Counting the bound states of the Buckingham polarization potential

In the continuum in three dimensions, H = −∇² + V(r) (ħ = 1, mass ½), with V(r) = −80/(1 + r²)². For E = 0, −10 and −30, limit the number N(ℓ) of levels below E with angular momentum ℓ, and the total Σ(2ℓ + 1)N(ℓ).

Limits and their constants are rounded outwards to the digits shown (lower ones down, upper ones up), before being turned into whole counts; bounds on q may have an extra margin. The tables' limits and the percentages come from the printed numbers.

In t = ln r, N(ℓ) counts the levels of −d²/dt² − q below −λ², where λ = ℓ + ½ and q = r²(E − V). At E = 0, q = 80r²/(1 + r²)², which peaks at r ≈ 1.0. As q ≤ 20.01 ≤ 4.5², only ℓ ≤ 3 can count (Hardy). Each nodal interval needs its own share of ∫q₊^p dt, where q₊ = max(q, 0) (Bargmann for p = 1, otherwise Glaser–Martin–Grosse–Thirring):
∫q₊ dt = 40, times 1/2, gives N ≤ 20.00/λ
∫q₊² dt = 1600/3 ≈ 533.33, times 3/16, gives N ≤ 100.0/λ³
∫q₊⁴ dt = 1024000/7 ≈ 146290, times 945/8192, gives N ≤ 16880/λ⁷
∫√q₊ dt = 2π√5 ≈ 14.050, times 2/π, gives N ≤ 8.95, as V is monotonic (Calogero–Cohn)
Solvable wells in t, with y ∝ r^b, give both limits. Pöschl and Teller's c + Ay/(1 + y)² has ⌈(√(A + b²/4) − 2√(λ² − c))/b − ½⌉ levels. A negative count means none. Interval arithmetic proves:
(a) Aimed at ℓ = 0, y = r² allows q ≥ 80y/(1 + y)², so N ≥ ⌈4.000 − λ⌉.
(b) Aimed at ℓ = 0, y = r² allows q ≤ 80y/(1 + y)², so N ≤ ⌈4.000 − λ⌉.
The table has the three integral limits that depend on λ, which are to be rounded down, and the lettered ones, which are to be rounded up. Then come the range that all the limits prove, Calogero and Cohn's included, and the true N from a validated node count.
ℓ | p=1 | p=2 | p=4 | (a) | (b) | proved | N
0 | 40.0 | 800 | 2170000 | 3.50 | 3.50 | 4 | 4
1 | 13.4 | 29.7 | 988 | 2.50 | 2.50 | 3 | 3
2 | 8.00 | 6.40 | 27.7 | 1.50 | 1.50 | 2 | 2
3 | 5.72 | 2.34 | 2.63 | 0.50 | 0.50 | 1 | 1
The total is exactly 4 + 9 + 10 + 7 = 30. For ℓ ≤ 3, Bargmann alone allows 154, and all the integrals 76. Numerically, as λ rises from ½, N drops at λ ≈ 1.00, 2.00, 3.00 and 4.00. These have Σλ ≈ 10.00 and Σλ³ ≈ 100.0, which are 50% and 100% of their Lieb–Thirring limits, 20.00 and 100.0.

At E = −10, q = 80r²/(1 + r²)² − 10r², which peaks at r ≈ 0.74 and vanishes at 1.35. As q ≤ 12.82 ≤ 4.5², only ℓ ≤ 3 can count. The integrals are about 16.716, 149.43, 17323 and 6.9079, so N ≤ 8.358/λ, 28.02/λ³, 1999/λ⁷ and 4.40.
Morse's c + A(2y − y²) has ⌈(√A − √(λ² − c))/|b| − ½⌉ levels.
(a) Aimed at ℓ = 2, y = r/0.74 allows q ≥ −10.3 + 23(2y − y²), so N ≥ ⌈4.295 − √(λ² + 10.3)⌉.
(b) Aimed at ℓ = 0, y = (r/0.78)^(3/2) allows q ≥ −0.62 + 13(2y − y²), so N ≥ ⌈1.903 − 2√(λ² + 0.62)/3⌉.
(c) Aimed at ℓ = 2, y = (r/0.7)³ allows q ≤ 2.22 + 44y/(1 + y)², so N ≤ ⌈1.767 − 2√(λ² − 2.22)/3⌉ for λ² > 2.22.
(d) Aimed at ℓ = 0, y = (r/0.63)^(5/2) allows q ≤ 0.14 + 56y/(1 + y)², so N ≤ ⌈2.535 − 4√(λ² − 0.14)/5⌉.
ℓ | p=1 | p=2 | p=4 | (a) | (b) | (c) | (d) | proved | N
0 | 16.8 | 225 | 256000 | 1.04 | 1.28 | none | 2.27 | 2–3 | 2
1 | 5.58 | 8.31 | 117 | 0.75 | 0.77 | 1.66 | 1.38 | 1–2 | 1
2 | 3.35 | 1.80 | 3.28 | 0.22 | 0.15 | 0.43 | 0.56 | 1 | 1
3 | 2.39 | 0.66 | 0.32 | −0.46 | −0.49 | −0.34 | −0.24 | 0 | 0
The total, 10, is bracketed by 2 + 3 + 5 = 10 and 3 + 6 + 5 = 14.

At E = −30, q = 80r²/(1 + r²)² − 30r², which peaks at r ≈ 0.51 and vanishes at 0.796. As q ≤ 5.31 ≤ 2.5², only ℓ ≤ 1 can count. The integrals are about 6.0102, 21.746, 425.68 and 3.9791, so N ≤ 3.006/λ, 4.078/λ³, 49.11/λ⁷ and 2.54.
(a) Aimed at ℓ = 0, y = (r/0.51)^(3/2) allows q ≥ −0.57 + 5.4(2y − y²), so N ≥ ⌈1.049 − 2√(λ² + 0.57)/3⌉.
(b) Aimed at ℓ = 1, y = (r/0.46)⁴ allows q ≤ 1.19 + 18.8y/(1 + y)², so N ≤ ⌈0.694 − √(λ² − 1.19)/2⌉ for λ² > 1.19.
(c) Aimed at ℓ = 0, y = (r/0.42)³ allows q ≤ 0.17 + 24.4y/(1 + y)², so N ≤ ⌈1.221 − 2√(λ² − 0.17)/3⌉.
ℓ | p=1 | p=2 | p=4 | (a) | (b) | (c) | proved | N
0 | 6.02 | 32.7 | 6290 | 0.44 | none | 1.04 | 1–2 | 1
1 | 2.01 | 1.21 | 2.88 | −0.08 | 0.18 | 0.26 | 0–1 | 0
The total, 1, is bracketed by 1 and 2 + 3 = 5.